The best shape of cluster for the attractive Hubbard model on the triangular bilayer at n = 1

Spin-½ electrons move on an infinite two-dimensional lattice with sites A and B in each cell. Each cell's bonds, with the far end's cell offset in brackets, are of two types:
  α: A–A(1,0), B–B(1,0), A–A(0,1), B–B(0,1), A–A(1,1), B–B(1,1), with t = 1
  β (between the layers): A–B, with t = 2
Each site has seven bonds.

  H = −Σ_bonds t T_ij + Σ_sites U d_i,

with T_ij = Σ_σ (c†_iσ c_jσ + h.c.), n_i = n_i↑ + n_i↓ and d_i = n_i↑ n_i↓. Here U = −4. There is n = 1 electron per site, and e is the ground-state energy per site.

Which of these clusters of seven sites gives the highest lower bound on e? Sites are named by position, so B10 is site B of cell (1,0).
  (a) A00 B00 A01 A12 A21 A22 A33
  (b) A00 B00 A01 A02 B10 A11 A21
  (c) A00 A01 B01 A02 A03 A11 A13
  (d) A00 A01 A10 A11 B11 B12 A22
  (e) A00 A01 A10 A11 B11 A12 A21
  (f) A00 B00 A01 B01 A10 A11 A12
  (g) A00 B00 A01 B01 A02 A11 B11
  (h) A00 B00 A01 B01 A10 B10 A11
  (i) A00 B00 A01 B01 A10 A11 B11

Bounds are rounded outwards (lower ones down, upper ones up). Gaps come from the printed numbers.

Averaging a ground state over the lattice's symmetries keeps its energy and gives equivalent terms equal means. All sites are equivalent. So if a cluster operator h has the same total coefficient, for each type of term, as one cell of H − μ Σ n_i, then 2e − 2μ = ⟨h⟩, which is at least the lowest level λ of h over all sectors of particle number and Sᶻ. Each bound has its own best μ, and a cluster's means refer to a mixture of the lowest states of h with the right density. A cell has six α bonds and one β bond, so with the sites numbered as listed, equal weights are:
cluster | bonds | shape | weight of a bond (α, β) | of a site
(a) | α 13 34 46 56 67, β 12 | tree | 6/5, 1 | 2/7
(b) | α 13 16 25 34 36 67, β 12 | triangle, four dangling sites | 1, 1 | 2/7
(c) | α 12 16 24 26 45 47 57, β 23 | two triangles, one dangling site | 6/7, 1 | 2/7
(d) | α 12 13 14 24 34 47 56, β 45 | two triangles, three dangling sites | 6/7, 1 | 2/7
(e) | α 12 13 14 24 26 34 37 46 47, β 45 | four triangles, one dangling site | 2/3, 1 | 2/7
(f) | α 13 15 16 24 36 37 56 67, β 12 34 | three triangles, 4-ring | 3/4, 1/2 | 2/7
(g) | α 13 16 24 27 35 36 47, β 12 34 67 | two triangles, three 4-rings, one dangling site | 6/7, 1/3 | 2/7
(h) | α 13 15 17 24 26 37 57, β 12 34 56 | two triangles, two 4-rings | 6/7, 1/3 | 2/7
(i) | α 13 15 16 24 27 36 47 56, β 12 34 67 | three triangles, three 4-rings | 3/4, 1/3 | 2/7

Upper bounds come from trial states. Uncorrelated sites, filled at random so as to minimize just the on-site terms, have energy −2. A BCS state (on-site pair amplitudes up to 0.25) gives e ≤ −3.6065. Separate strips holding 5/7 of the bonds, in matrix-product states of bond dimension 50, give e ≤ −3.4104. A gap is the distance from a lower bound to −3.6065, relative to the energy −2 + 3.6065 = 1.6065 gained over the uncorrelated sites.

Each bound is at its best μ. N lists the particle numbers in one optimal mixture, with uncertified probabilities.
cluster | equal weights | optimized weights | gap | N | seconds
(a) | −6.5095 | −6.1915 | 161% | 6 (0.433), 7 (0.151), 8 (0.396), 9 (0.019), others (0.001) | 2
(b) | −6.0035 | −5.3696 | 110% | 6 (0.38), 7 (0.24), 8 (0.38) | 2
(c) | −5.7438 | −5.1041 | 93% | 6 (0.524), 7 (0.058), 8 (0.314), 9 (0.100), others (0.004) | 2
(d) | −5.4244 | −4.7417 | 71% | 4 (0.241), 5 (0.059), 7 (0.047), 8 (0.514), 9 (0.078), 10 (0.057), others (0.004) | 4
(e) | −5.3385 | −4.4929 | 55% | 4 (0.191), 6 (0.277), 7 (0.214), 8 (0.090), 10 (0.147), 11 (0.080), others (0.001) | 3
(f) | −5.0661 | −4.7407 | 71% | 6 (0.50), 8 (0.50) | 2
(g) | −5.0124 | −4.8263 | 76% | 6 (0.45), 7 (0.10), 8 (0.45) | 2
(h) | −5.0412 | −4.7734 | 73% | 6 (0.50), 8 (0.50) | 2
(i) | −4.7721 | −4.5768 | 60% | 6 (0.50), 8 (0.50) | 2

Cluster (e) is best after optimization, while with equal weights (i) is best. More bonds do not settle it: (i) has 11, against 10 in (e). Reweighting helps (e) most, by 0.8456.

The weights of (a), at μ = −2, round to
  h = −1.39 T_13 − 1.54 T_46 − 3.07(T_56 + T_67)/2 − 2 T_12 − 3.4 d_1 − 0.72 d_2 + 0.16 d_3 − 4.04 d_6 + 1.7 n_1 + 0.36 n_2 − 0.08 n_3 + 2.02 n_6.
With 0, 1, 2, … electrons the lowest levels are about 0.00, −1.84, −4.41, −6.01, −8.383, −8.384, −8.384, −8.384, −8.384, −8.384, −8.383, −6.01, −4.41, −1.84, 0.00. The proved minimum gives e ≥ [−8.3837 − 2 × 2]/2 ≥ −6.1919. A separate certificate, not shown, has less rounded coefficients, and its own minimum over all particle numbers gives −6.1915.

The weights of (i), at μ = −1.56, round to
  h = −2.04(T_13 + T_36)/2 − 1.7(T_15 + T_56)/2 − 1.47 T_16 − 0.45(T_24 + T_47)/2 − 0.34 T_27 − 1.57(T_12 + T_67)/2 − 0.43 T_34 − 6.04(d_1 + d_6)/2 + 0.09(d_2 + d_7)/2 − 1.22 d_3 − 0.54 d_4 − 0.29 d_5 + 1.99(n_1 + n_6)/2 + 0.43(n_2 + n_7)/2 + 0.68 n_3 + 0.17 n_4 − 0.15 n_5.
The levels are about 0.00, −2.23, −5.21, −5.54, −5.98, −5.95, −6.032, −5.98, −6.035, −5.95, −5.98, −4.82, −3.96, −2.76, −1.76. The proved minimum gives e ≥ [−6.0352 − 1.56 × 2]/2 = −4.5776. A separate certificate with less rounded coefficients gives −4.5768.

For (e), at μ = −2, h is the sum over rows of the coefficient times the average of the operators.
operators | equal share | mean at equal shares (uncertified) | optimized coefficient, rounded
T_ij on α bonds, total −6:
  T_12, T_13 | 2/9 | 1.03 | 0
  T_14 | 1/9 | 0.36 | −1.2
  T_24, T_34 | 2/9 | 0.41 | −2.4
  T_26, T_37 | 2/9 | 1.41 | 0
  T_46, T_47 | 2/9 | 0.43 | −2.4
d_i, total −8:
  d_1 | 1/7 | 0.32 | 0
  d_2, d_3 | 2/7 | 0.28 | 0
  d_4 | 1/7 | 0.24 | −8
  d_5 | 1/7 | 0.42 | 0
  d_6, d_7 | 2/7 | 0.34 | 0
n_i, total 4:
  n_1 | 1/7 | 0.97 | 0
  n_2, n_3 | 2/7 | 0.95 | 0
  n_4 | 1/7 | 0.93 | 4
  n_5 | 1/7 | 1.24 | 0
  n_6, n_7 | 2/7 | 0.98 | 0
The terms that leave no choice add −2 T_45.
The levels are about 0.00, −1.90, −4.986, −4.986, −4.986, −4.986, −4.986, −4.986, −4.986, −4.986, −4.986, −4.986, −4.986, −1.90, 0.00. The proved minimum gives e ≥ [−4.9857 − 2 × 2]/2 ≥ −4.4929. Equal weights let ⟨T_26⟩ exceed ⟨T_14⟩ by 1.05, and the optimum brings both to about 0.69.

The gap 0.8864 of (e) splits among the terms of H by the difference of their uncertified means:
term | coefficient per site | mean in the bound | in the best trial state | part of the gap
T_ij on α bonds | −3 | 0.6871 | 0.4461 | 0.723
T_ij on β bonds | −1 | 1.1453 | 1.0125 | 0.133
d_i | −4 | 0.3216 | 0.3140 | 0.030

Two shapes can share H, each adding its own λ. Pairing (e) with (i) gives −4.4777 and with (g) −4.4829, and pairing it with (a), (b), (c), (d), (f) or (h) gains nothing at this precision.

Result: −4.4777 ≤ e ≤ −3.6065, a gap of 54%. The lower bound comes from pairing (e) with (i), by a separate certificate that is not shown.

With U tripled, the optimized bounds become (a) −8.8583, (b) −8.1308, (c) −7.9313, (d) −7.6452, (e) −7.4700, (f) −7.6137, (g) −7.6984, (h) −7.6443 and (i) −7.5410, so the lead is unchanged.